Bounds on Be₂H⁷⁺ (isosceles triangle with apex angle 150°, R = 0.8 bohr) carried over from other molecules

Two electrons move in the continuum around fixed nuclei: Be(1) and Be(2) are each a distance R from H, at an angle of 150°, where R = 0.8. In atomic units Ĥ = h₁ + h₂ + 1/r₁₂, with h = −∇²/2 − 4/r_Be(1) − 1/r_H − 4/r_Be(2). Energies omit the nuclear repulsion, 2·4/0.8 + 16/1.5455 ≈ 20.353. The point group is C2v, with Be(1) at (0, 0.77, −0.02), H at (0, 0, 0.18) and Be(2) at (0, −0.77, −0.02). How well do certified results for other charges and sizes bound the energy E of its lowest singlet and triplet, with no new integral?

Bounds are rounded outwards (lower ones down, upper ones up), with L/κ and its weighted sum rounded down and the cost of missing charge up. Percentages come from the printed numbers.

Let another molecule have the certified lower bound L, and fit on some of these centres when enlarged κ times. Scaling gives κT − ΣZ/r + 1/r₁₂ ≥ L/κ with its charges Z, where T is the kinetic energy. Averaging over equivalent placings shares those charges out. From a library of solved molecules of comparable charge and size, a linear program picks some, with weights w that use no more repulsion than Ĥ has (Σw ≤ 1), and leave a share t = 1 − Σwκ ≥ 0 of T. If charges totalling z are missing once w is rounded down, they and tT are bounded like a hydrogenic atom, which costs z²/t for singlets and 5z²/(8t) for triplets. Then E is at least Σ wL/κ less that cost. Each row names a molecule, its charges and the centres that it is put on, and κ is the first two centres' distance here over that in the molecule (rounded up if irrational).

singlets of diatomics | L | κ | Z at Be(1) | Z at H | L/κ | w
Li₂⁴⁺ (3, 3) on Be(1), H | −13.512 | 0.8/1.25 = 0.64 | 1.5 | 3 | −21.113 | 0.333
Li₂⁴⁺ (3, 3) on Be(1), Be(2) | −11.539 | 1.545481/2 ≈ 0.77275 | 3 | 0 | −14.933 | 0.252
C₂¹⁰⁺ (6, 6) on Be(1), Be(2) | −44.857 | 1.545481/1.25 ≈ 1.23639 | 6 | 0 | −36.281 | 0.157
N₂¹²⁺ (7, 7) on Be(1), Be(2) | −62.137 | 1.545481/1 ≈ 1.54549 | 7 | 0 | −40.206 | 0.256
weighted sum |  | 0.99761167 | 3.9895 | 0.999 | −26.7826 | 0.998

With z = 2·0.0105 + 0.001 and t = 0.00238833, E ≥ −26.7826 − 0.2027 = −26.9853.

singlets of up to three centres | L | κ | Z at Be(1) | Z at H | L/κ | w
Li₂H⁵⁺ (3, 1, 3) on Be(1), H, Be(2) | −13.803 | 0.8/1 = 0.8 | 3 | 1 | −17.254 | 0.285
Li₂He⁶⁺ (3, 2, 3) on Be(1), H, Be(2) | −16.386 | 0.8/1 = 0.8 | 3 | 2 | −20.483 | 0.357
B₂⁸⁺ (5, 5) on Be(1), Be(2) | −32.327 | 1.545481/1.25 ≈ 1.23639 | 5 | 0 | −26.147 | 0.214
N₂¹²⁺ (7, 7) on Be(1), Be(2) | −62.137 | 1.545481/1 ≈ 1.54549 | 7 | 0 | −40.206 | 0.142
weighted sum |  | 0.99764704 | 3.99 | 0.999 | −23.5346 | 0.998

With z = 2·0.01 + 0.001 and t = 0.00235296, E ≥ −23.5346 − 0.1875 = −23.7221. From above, the library's best singlet trial function for this shape, that of Li₂H⁵⁺ (3, 1, 3) on Be(1), H, Be(2), with κ = 0.8, has T ≤ 8.231, 1/r₁₂ ≤ 0.665 and Σ1/r ≥ 3.399 at Be(1)/Be(2) and 2.302 at H, so E ≤ 8.231/0.8² + (0.665 − 8·3.399 − 2.302)/0.8 ≤ −23.175.

triplets of diatomics | L | κ | Z at Be(1) | Z at H | L/κ | w
LiHe³⁺ (3, 2) on H, Be(1) | −9.062 | 0.8/1.5 = 8/15 | 1 | 3 | −16.992 | 0.333
Li₂⁴⁺ (3, 3) on Be(1), Be(2) | −11.508 | 1.545481/2 ≈ 0.77275 | 3 | 0 | −14.893 | 0.004
B₂⁸⁺ (5, 5) on Be(1), Be(2) | −32.235 | 1.545481/1.25 ≈ 1.23639 | 5 | 0 | −26.072 | 0.32
C₂¹⁰⁺ (6, 6) on Be(1), Be(2) | −44.837 | 1.545481/1.25 ≈ 1.23639 | 6 | 0 | −36.265 | 0.342
weighted sum |  | 0.99918118 | 3.997 | 0.999 | −26.4636 | 0.999

With z = 2·0.003 + 0.001 and t = 0.00081882, E ≥ −26.4636 − 0.0375 = −26.5011.

triplets of up to three centres | L | κ | Z at Be(1) | Z at H | L/κ | w
Li₂H⁵⁺ (3, 1, 3) on Be(1), H, Be(2) | −13.693 | 0.8/1 = 0.8 | 3 | 1 | −17.117 | 0.41
Li₂He⁶⁺ (3, 2, 3) on Be(1), H, Be(2) | −16.030 | 0.8/1 = 0.8 | 3 | 2 | −20.038 | 0.294
C₂¹⁰⁺ (6, 6) on Be(1), Be(2) | −44.837 | 1.545481/1.25 ≈ 1.23639 | 6 | 0 | −36.265 | 0.064
NC¹¹⁺ (7, 6) on Be(1), Be(2) | −54.574 | 1.545481/1 ≈ 1.54549 | 6.5 | 0 | −35.312 | 0.23
weighted sum |  | 0.99779166 | 3.991 | 0.998 | −23.3519 | 0.998

With z = 2·0.009 + 0.002 and t = 0.00220834, E ≥ −23.3519 − 0.1133 = −23.4652. From above, the library's best triplet trial function for this shape, that of Li₂H⁵⁺ (3, 1, 3) on Be(1), H, Be(2), with κ = 0.8, has T ≤ 8.970, 1/r₁₂ ≤ 0.568 and Σ1/r ≥ 3.507 at Be(1)/Be(2) and 2.184 at H, so E ≤ 8.970/0.8² + (0.568 − 8·3.507 − 2.184)/0.8 ≤ −23.074.

Solving this system directly shows the losses. In brackets is each bound's distance from the direct upper bound, relative to the ionization energy (the ion's ground energy, from a separate trial function, less this level's upper bound: −12.141 + 23.262 = 11.121 for ¹A₁, −12.141 + 23.149 = 11.008 for ³B₂):

spin | direct enclosure | direct, without electron repulsion | carried lower bounds | carried upper bound
singlet | [−23.2624013, −23.2623610] | −24.292 (9.3%) | −26.9853 (33%), −23.7221 (4.1%) | −23.175 (0.79%)
triplet | [−23.1494033, −23.1493665] | −23.859 (6.4%) | −26.5011 (30%), −23.4652 (2.9%) | −23.074 (0.68%)